A wire network of five cells at flux 1/12 per square

· 1 ·
2 3 4
· 5 ·

Equal digits mark the unit squares of one cell, and thin wires follow the cells' outlines. With f = 1/12 flux quanta per square, bound the lowest eigenvalue λ of (−i d/ds − a)², where a is the vector potential along a wire and junctions are Kirchhoff. In a superconductor, λ sets the Little–Parks shift of Tc.

Bounds are rounded outwards (lower ones down, upper ones up). Percentages come from the printed bounds.

From the picture's lower left corner, the junctions are at A(1, 2), B(2, 2), C(1, 1), D(2, 1). A ring of length P whose flux is δ from an integer costs at least (2πδ/P)². Share out each wire's kinetic energy among rings:

cells enclosed | wires | P | flux | level | share | share×level ≥
1, 3, 4 | AB′ AC BD′ CD | 8 | 1/4 | π²/256 | 1 | 0.0385
2, 3, 5 | AB AC′ BD CD′ | 8 | 1/4 | π²/256 | 1 | 0.0385

No wire's shares may exceed 1 in all, and each wire collects share×level from every ring through it. The phase θ is for later.

wire | cells beside it | ℓ | θ = 2πf∫x dy | share used | cost per probability
AB | 1, 3 | 1 | 0 | 1 | 0.0385
AB′ | 1 | 3 | −π/6 | 1 | 0.0385
AC | 2, 3 | 1 | −π/6 | 1 | 0.0385
AC′ | 2 | 3 | 0 | 1 | 0.0385
BD | 3, 4 | 1 | −π/3 | 1 | 0.0385
BD′ | 4 | 3 | −π/2 | 1 | 0.0385
CD | 3, 5 | 1 | 0 | 1 | 0.0385
CD′ | 5 | 3 | π/6 | 1 | 0.0385

The cheapest wire bounds the whole, so λ ≥ 0.0385, set by every wire. From above, London's trial state has constant modulus. If its phase winds (0, 0, 0, 0, 0) times around the cells, its loop currents 2πj obey Kirchhoff's equations, with lengths as resistances and winding − flux as the source:

4j₁ − j₃ = −1/12
4j₂ − j₃ = −1/12
−j₁ − j₂ + 4j₃ − j₄ − j₅ = −1/12
−j₃ + 4j₄ = −1/12
−j₃ + 4j₅ = −1/12

Thus j = (−5, −5, −8, −5, −5)/144, and Σj×(right side) = 7/432. Times 4π², over the total length 16, this gives λ ≤ 0.03999. The windings (0, 0, 0, 0, 1) give the next-lowest value, 0.5369.

Solving on each wire gives an exact count. The levels below k² number Σ⌊kℓ/π⌋ plus the negative pivots of the Hermitian matrix with diagonal Σ cot kℓ and off-diagonals −Σexp(iθ)/sin kℓ.

Here every kℓ is below π, so only the pivots count.

k | pivots, A to D | count
0.1998 | 12.8, 9.37, 8.11, 0.0013 | 0
0.1999 | 12.8, 9.36, 8.10, −0.0019 | 1

The count gives 0.039920 ≤ λ ≤ 0.039961. The rings reach 96% of that upper bound, and London's exceeds it by 0.073%.

The three methods at this and other fields:

flux f | rings' bound, best shares | λ | London's bound | windings
1/12 | 0.0385 | 0.039920 to 0.039961 | 0.0400 | (0, 0, 0, 0, 0)
1/6 | 0.154 | 0.159 to 0.160 | 0.160 | (0, 0, 0, 0, 0)
1/4 | 0.154 | 0.282 to 0.283 | 0.360 | (0, 0, 0, 0, 0)
1/3 | 0.274 | 0.322 to 0.323 | 0.366 | (0, 0, 1, 0, 0)
5/12 | 0.428 | 0.436 to 0.437 | 0.452 | (0, 0, 1, 0, 0)
1/2 | 0.616 | 0.616 to 0.617 | 0.617 | (0, 0, 1, 0, 0)